Lattice gas on the Cairo pentagonal lattice, with V₁, V₂, V₃, ε_A and ε_B

The infinite Cairo pentagonal lattice has sites (0,0), (4,4) of type A and (1,−3), (−3,−1), (3,1), (−1,3) of type B, repeated with periods (8,0) and (0,8), with metric R² = x² + y². Each site has an occupation n = 0 or 1, and H = Σ V nᵢnⱼ, counting each pair once, with couplings labelled by symmetry class. A particle also costs ε_A on type A and ε_B on type B.

class | R² | example | pairs per site
1 | 8 | (5,−1) to (3,1), B–B | 1/3
2 | 10 | (0,0) to (3,1), A–B | 4/3
3 | 20 | (3,1) to (−1,3), B–B | 4/3

Bound the least energy per site E₀ at each density θ from 0 to 1, for (V₁, V₂, V₃, ε_A, ε_B) = (6, −1, 1, 0, 5), (4, 1, 1, 3, 0), (10, 5, 6, 0, 4) and (6, 5, 3, 0, 0).

With spatial averages θ = ⟨n⟩ and P = ⟨nᵢnⱼ⟩, the energy per site is E = (1/3)V₁P₁ + (4/3)V₂P₂ + (4/3)V₃P₃ + (1/3)ε_A θ_A + (2/3)ε_B θ_B. An inequality that holds in every state of a small cluster can be averaged over all the cluster's symmetry images. That makes it a linear constraint on these moments in any configuration, periodic or not. Below, a, b, c, … are the values on a cluster's sites, in order, and brackets give the classes of their pairs. Coexisting domains of two structures attain the chord between their points (θ, E). Kanamori's method proves a chord to be E₀ by writing E minus the chord as a sum of nonnegative terms. Overall θ = (θ_A + 2θ_B)/3.

For (6, −1, 1, 0, 5), E = (10/3)θ_B + 2P₁ − (4/3)P₂ + (4/3)P₃. A search of periodic cells suggests these structures, with moments (θ_A, θ_B, P₁, P₂, P₃):
I: the empty lattice; (0, 0, 0, 0, 0); θ = 0, E = 0
II: particles on type A and vacancies on type B; (1, 0, 0, 0, 0); θ = 1/3, E = 0
III: vacancies only where y ≡ 1, 3 mod 6 (18-site cell); (1, 1/3, 0, 1/3, 0); θ = 5/9, E = 2/3
IV: vacancies only where x ≡ 3 mod 4 (6-site cell); (1, 1/2, 0, 1/2, 1/4); θ = 2/3, E = 4/3
V: vacancies only where y ≡ 1 mod 6 (18-site cell); (1, 2/3, 1/3, 2/3, 1/3); θ = 7/9, E = 22/9
VI: the full lattice; (1, 1, 1, 1, 1); θ = 1, E = 16/3

On the pair a (0,0), b (3,1) [types AB; in class 2], L₁ = ⟨b(1−a)⟩ = θ_B − P₂ ≥ 0.
Chord I–II is exact, as E = (4/3)L₁ + 2θ_B + 2P₁ + (4/3)P₃ ≥ 0.
Chord II–III is exact, as E − (3θ − 1) = (4/3)L₁ + (1 − θ_A) + 2P₁ + (4/3)P₃ ≥ 0.
On the triangle a (3,1), b (−1,3), c (1,5) [types BBB; bc in class 1; ab, ac in 3], the integer N = a+b+c has ⟨N⟩ = 3θ_B and ⟨N²⟩ = 3θ_B + 2P₁ + 4P₃, so (N−1)(N−2) ≥ 0 gives L₂ = 1 − 3θ_B + P₁ + 2P₃ ≥ 0.
Chord III–IV is exact, as E − (6θ − 8/3) = (4/3)L₁ + (2/3)L₂ + 2(1 − θ_A) + (4/3)P₁ ≥ 0.
On (5,−1), (3,1) [types BB; in class 1], L₃ = ⟨(1−a)(1−b)⟩ = 1 − 2θ_B + P₁ ≥ 0.
Chord IV–V is exact, as E − (10θ − 16/3) = (4/3)L₁ + (2/3)L₂ + (4/3)L₃ + (10/3)(1 − θ_A) ≥ 0.
On (3,1), (−1,3) [types BB; in class 3], L₄ = ⟨(1−a)(1−b)⟩ = 1 − 2θ_B + P₃ ≥ 0.
Chord V–VI is exact, as E − (13θ − 23/3) = (4/3)L₁ + 2L₃ + (4/3)L₄ + (13/3)(1 − θ_A) ≥ 0.

So at chemical potential μ the ground state has θ = 1/3 for 0 < μ < 3, θ = 5/9 for 3 < μ < 6, θ = 2/3 for 6 < μ < 10 and θ = 7/9 for 10 < μ < 13. A linear program at fixed θ also bounds E₀, starting from the range that the one-site moments leave each term alone (Fréchet's inequalities). The table gives its bound at the θ of II, III, IV and V as larger clusters are admitted, and the worst gap there, relative to the 146/81 by which III beats a random arrangement with the same θ, which has E = 200/81.

θ | 1/3 | 5/9 | 2/3 | 7/9 | gap
each term alone (Fréchet) | 0 | 2/3 | 1 | 22/9 | 18%
plus L on ≤ 3 sites | 0 | 2/3 | 4/3 | 22/9 | 0

For (4, 1, 1, 3, 0), E = θ_A + (4/3)P₁ + (4/3)P₂ + (4/3)P₃. The candidates are:
I: θ = 0, E = 0
VII: particles only where y ≡ 1 mod 6 (18-site cell); (0, 1/3, 0, 0, 0); θ = 2/9, E = 0
VIII: particles only at (5,−1), (0,0), (−5,1), (7,3), (1,5), with periods (8,8), (8,−8) (12-site cell); (1/4, 1/2, 0, 0, 1/4); θ = 5/12, E = 7/12
IX: vacancies only at (1,−3), (5,−1), (−5,1), (−1,3), (4,4), with periods (8,8), (8,−8) (12-site cell); (3/4, 1/2, 0, 1/4, 1/4); θ = 7/12, E = 17/12
V: θ = 7/9, E = 25/9
VI: θ = 1, E = 5

Chord I–VII is exact, as E = θ_A + (4/3)P₁ + (4/3)P₂ + (4/3)P₃ ≥ 0.
Chord VII–VIII is exact, as E − (3θ − 2/3) = (2/3)L₂ + (2/3)P₁ + (4/3)P₂ ≥ 0.
On (0,0), (3,1), (−1,3) [types ABB; ab, ac in 2; bc in 3], (a+b+c−1)(a+b+c−2) ≥ 0 gives L₅ = 1 − θ_A − 2θ_B + 2P₂ + P₃ ≥ 0.
Chord VIII–IX is exact, as E − (5θ − 3/2) = (1/3)L₂ + (1/2)L₃ + (2/3)L₅ + (1/2)P₁ ≥ 0.
On the sites of L₁, L₆ = ⟨(1−a)(1−b)⟩ = 1 − θ_A − θ_B + P₂ ≥ 0.
Chord IX–V is exact, as E − (7θ − 8/3) = (2/3)L₂ + (2/3)L₃ + (4/3)L₆ ≥ 0.
Chord V–VI is exact, as E − (10θ − 5) = (4/3)L₃ + (4/3)L₄ + (4/3)L₆ + (1 − θ_A) ≥ 0.
So θ = 2/9 for 0 < μ < 3, θ = 5/12 for 3 < μ < 5, θ = 7/12 for 5 < μ < 7 and θ = 7/9 for 7 < μ < 10. At θ = 5/12 the linear program's bound, with Fréchet's inequalities always kept, drops from 7/12 to 5/12 without L₂. No other single L matters there.

For (10, 5, 6, 0, 4), E = (8/3)θ_B + (10/3)P₁ + (20/3)P₂ + 8P₃. The candidates are:
I: θ = 0, E = 0
II: θ = 1/3, E = 0
III: θ = 5/9, E = 28/9
X: vacancies only where x − y ≡ 2 mod 4 (6-site cell); (1, 1/2, 1/2, 1/2, 0); θ = 2/3, E = 19/3
V: θ = 7/9, E = 10
VI: θ = 1, E = 62/3

Chord I–II is exact, as E = (8/3)θ_B + (10/3)P₁ + (20/3)P₂ + 8P₃ ≥ 0.
Chord II–III is exact, as E − (14θ − 14/3) = (10/3)L₅ + (4/3)(1 − θ_A) + (10/3)P₁ + (14/3)P₃ ≥ 0.
Chord III–X is exact, as E − (29θ − 13) = (10/3)L₂ + (20/3)L₆ + 3(1 − θ_A) + (4/3)P₃ ≥ 0.
Chord X–V is exact, as E − (33θ − 47/3) = (10/3)L₂ + (4/3)L₄ + (20/3)L₆ + (13/3)(1 − θ_A) ≥ 0.
Chord V–VI is exact, as E − (48θ − 82/3) = (10/3)L₃ + 8L₄ + (20/3)L₆ + (28/3)(1 − θ_A) ≥ 0.
So θ = 1/3 for 0 < μ < 14, θ = 5/9 for 14 < μ < 29, θ = 2/3 for 29 < μ < 33 and θ = 7/9 for 33 < μ < 48.

For (6, 5, 3, 0, 0), E = 2P₁ + (20/3)P₂ + 4P₃. The candidates are:
I: θ = 0, E = 0
II: θ = 1/3, E = 0
III: θ = 5/9, E = 20/9
IX: θ = 7/12, E = 8/3
XI: vacancies only where 4x + 3y ≡ 0, 3, 9, 17, 19, 20, 21, 23, 31, 37 mod 40 (30-site cell); (4/5, 3/5, 1/5, 2/5, 3/10); θ = 2/3, E = 64/15
V: θ = 7/9, E = 58/9
VI: θ = 1, E = 38/3

Chord I–II is exact, as E = 2P₁ + (20/3)P₂ + 4P₃ ≥ 0.
Chord II–III is exact, as E − (10θ − 10/3) = (10/3)L₅ + 2P₁ + (2/3)P₃ ≥ 0.
Chord III–IX is exact, as E − (16θ − 20/3) = (4/3)L₂ + (4/3)L₅ + 4L₆ + (2/3)P₁ ≥ 0.
On a (5,−1), b (0,0), c (3,1), d (−1,3), e (1,5) [types BABBB], add these lines, whose means follow the arrows:
  −5b → −5θ_A
  a − 6(c + d + e) → −17θ_B
  3de → 3P₁
  4bd + 3bc → 7P₂
  3(cd + ce) → 6P₃
  2be − 2ab → 0, in a further class 4, with R² = 26
  ae − ad → 0, in a further class 7, with R² = 52
Over 2⁵ states the least sum is −9, so L₇ = 9 − 5θ_A − 17θ_B + 3P₁ + 7P₂ + 6P₃ ≥ 0.
Chord IX–XI is exact, as E − ((96/5)θ − 128/15) = (8/5)L₂ + (86/15)L₆ + (2/15)L₇ ≥ 0.
On a (1,−3), b (−3,−1), c (0,0), d (−5,1), e (3,1), f (−1,3), g (1,5) [types BBABBBB], add:
  −3c → −3θ_A
  −a − 2(b + d + g) − 3e − 4f → −14θ_B
  bd + fg → 2P₁
  ac + bc + ce + cf → 4P₂
  2df + ae + bf + ef + eg → 6P₃
  dg − ad → 0, in class 7
Over 2⁷ states the least sum is −7, so L₈ = 7 − 3θ_A − 14θ_B + 2P₁ + 4P₂ + 6P₃ ≥ 0.
Chord XI–V is exact, as E − ((98/5)θ − 44/5) = (8/5)L₂ + (2/15)L₃ + (92/15)L₆ + (2/15)L₈ ≥ 0.
Chord V–VI is exact, as E − (28θ − 46/3) = 2L₃ + 4L₄ + (20/3)L₆ + (8/3)(1 − θ_A) ≥ 0.
So θ = 1/3 for 0 < μ < 10, θ = 5/9 for 10 < μ < 16, θ = 7/12 for 16 < μ < 96/5, θ = 2/3 for 96/5 < μ < 98/5 and θ = 7/9 for 98/5 < μ < 28. At θ = 5/9 the linear program's bound drops from 20/9 to 32/15 without L₅. No other single L matters there.

The searches whose results were kept took 0.4 s.